Consistent marginals for the spin-½ XY bond-alternating chain with a field along z

Each cell n ∈ ℤ has spins aₙ and bₙ of length ½ (ħ = 1), and

H = Σₙ [−aˣₙbˣₙ − 0.75 aʸₙbʸₙ − 0.5 (bˣₙaˣₙ₊₁ + aᶻₙ + bᶻₙ) − 0.375 bʸₙaʸₙ₊₁].

Bound the ground-state energy per cell, e, by requiring a cluster's density matrix to look translation invariant.

Gaps and percentages come from the printed, rounded numbers.

On the consecutive sites a₁, b₁, a₂, b₂ (written a₁…b₂), sharing each term equally among its copies gives

K = −(1/2) (aˣ₁bˣ₁ + aˣ₂bˣ₂ + bˣ₁aˣ₂) − (3/8) (aʸ₁bʸ₁ + aʸ₂bʸ₂ + bʸ₁aʸ₂) − (1/4) (aᶻ₁ + aᶻ₂ + bᶻ₁ + bᶻ₂),

whose translates add up to H. The sectors of K begin at −0.525 for even parity of the number of steps down from all spins up and −0.6074 for odd. So e ≥ −0.6074 (bounds are verified and rounded outwards). Averaged over translations, the true state has the same reduced density matrix (marginal) on a₁b₁ and a₂b₂, and minimizing ⟨K⟩ under that condition raises the bound to −0.5826. To see what matters, each row below requires one more operator to have the same mean on all its copies in the cluster. Each was picked for its gain and simplicity, from up to 13 tried at that step.

operator | copies' means in the previous optimal density matrix | e ≥ | part of the full gain so far
aᶻₙ | 0.36, 0.14 | −0.5996 | 31%
bᶻₙ | 0.10, 0.39 | −0.5826 | 100%

The multipliers of these conditions add terms that cancel between translates. Rounded, they give the certificate

K′ = −0.5 aˣ₁bˣ₁ − 0.5 aˣ₂bˣ₂ − 0.375 aʸ₁bʸ₁ − 0.375 aʸ₂bʸ₂ − 0.5 bˣ₁aˣ₂ − 0.375 bʸ₁aʸ₂ − 0.15 aᶻ₁ − 0.35 aᶻ₂ − 0.35 bᶻ₁ − 0.15 bᶻ₂.

The sectors of K′ begin at −0.537 for even parity and −0.58264 for odd. So e ≥ −0.5827. The last row's −0.5826 uses the multipliers before rounding, in a separate certificate.

On a₁…a₃, equal shares give −0.5889, and equal marginals on a₁b₁a₂ and a₂b₂a₃ give −0.5687.

operator | copies' means in the previous optimal density matrix | e ≥ | part of the full gain so far
aᶻₙ | 0.33, 0.13, 0.45 | −0.5690 | 99%

Rounded, the multipliers of these conditions give

K″ = −0.5 aˣ₁bˣ₁ − 0.5 aˣ₂bˣ₂ − 0.375 aʸ₁bʸ₁ − 0.375 aʸ₂bʸ₂ − 0.25 bˣ₁aˣ₂ − 0.25 bˣ₂aˣ₃ − 0.1875 bʸ₁aʸ₂ − 0.1875 bʸ₂aʸ₃ − 0.18 aᶻ₁ − 0.26 aᶻ₂ − 0.06 aᶻ₃ − 0.25 bᶻ₁ − 0.25 bᶻ₂.

The sectors of K″ begin at −0.567 for even parity and −0.56924 for odd. So e ≥ −0.5693. The last row's −0.5690 uses the multipliers before rounding, and the full −0.5687 uses all the conditions, in separate certificates.

Matrix-product states of bond dimension χ give e ≤ −0.5578 (χ = 2), −0.5582 (χ = 4) and −0.5583 (χ = 8 to 32). The best product state found has −0.5417, so the correlation energy is about 0.0166. The table's three lower bounds impose no condition, equal means for the terms of H, and equal marginals. The gap from the third to −0.5583 is given relative to the correlation energy.

best cluster tried of each length | states | no condition | terms of H | marginals | gap | time
a₁b₁a₂ | 8 | −0.632 | −0.609 | −0.609 | 305% | 0.4 s
a₁…b₂ | 16 | −0.6074 | −0.5826 | −0.5826 | 146% | 0.02 s
a₁…a₃ | 32 | −0.5889 | −0.569 | −0.5687 | 63% | 0.03 s
a₁…b₃ | 64 | −0.572 | −0.5627 | −0.5627 | 27% | 0.05 s
a₁…a₄ | 128 | −0.5821 | −0.5625 | −0.5624 | 25% | 0.1 s
a₁…b₄ | 256 | −0.571 | −0.5623 | −0.5623 | 24% | 0.9 s

Hence −0.5623 ≤ e ≤ −0.5583. The lower bound comes from the marginals on a₁…b₄, by a separate certificate that is not printed. On a₁…b₄, operators outside H add nothing to the digits of −0.5623.

uncertified mean | optimum on 4 spins | on 8 | trial state
aˣₙbˣₙ | 0.149 | 0.150 | 0.151
aʸₙbʸₙ | 0.101 | 0.090 | 0.079
bˣₙaˣₙ₊₁ | 0.148 | 0.144 | 0.149
bʸₙaʸₙ₊₁ | 0.103 | 0.070 | 0.051
aᶻₙ | 0.245 | 0.246 | 0.255
bᶻₙ | 0.245 | 0.246 | 0.255

The optimum has entropy under 0.01 bits on a₁…b₂ but 1.00 on a₁b₁, a drop that no translation-invariant state can have. On a₁…b₄ the drop is 1.1 bits.

With coefficient g on O = aᶻₙ + bᶻₙ, equal marginals within a₁…a₄ and freshly optimized trial states with χ ≤ 16 give:

g | e ≥ | e ≤ | product state | gap | ⟨O⟩ at the optimum | in the trial state
−0.25 | −0.4791 | −0.4755 | −0.4167 | 6.1% | 0.200 | 0.158
−0.5 | −0.5624 | −0.5583 | −0.5417 | 25% | 0.469 | 0.509
−0.75 | −0.75421 | −0.75407 | −0.75000 | 3.4% | 0.988 | 0.990
−1 | −1.002695 | −1.002684 | −1.000000 | 0.41% | 0.997 | 0.997
−1.5 | −1.501689 | −1.501688 | −1.500000 | 0.059% | 0.999 | 0.999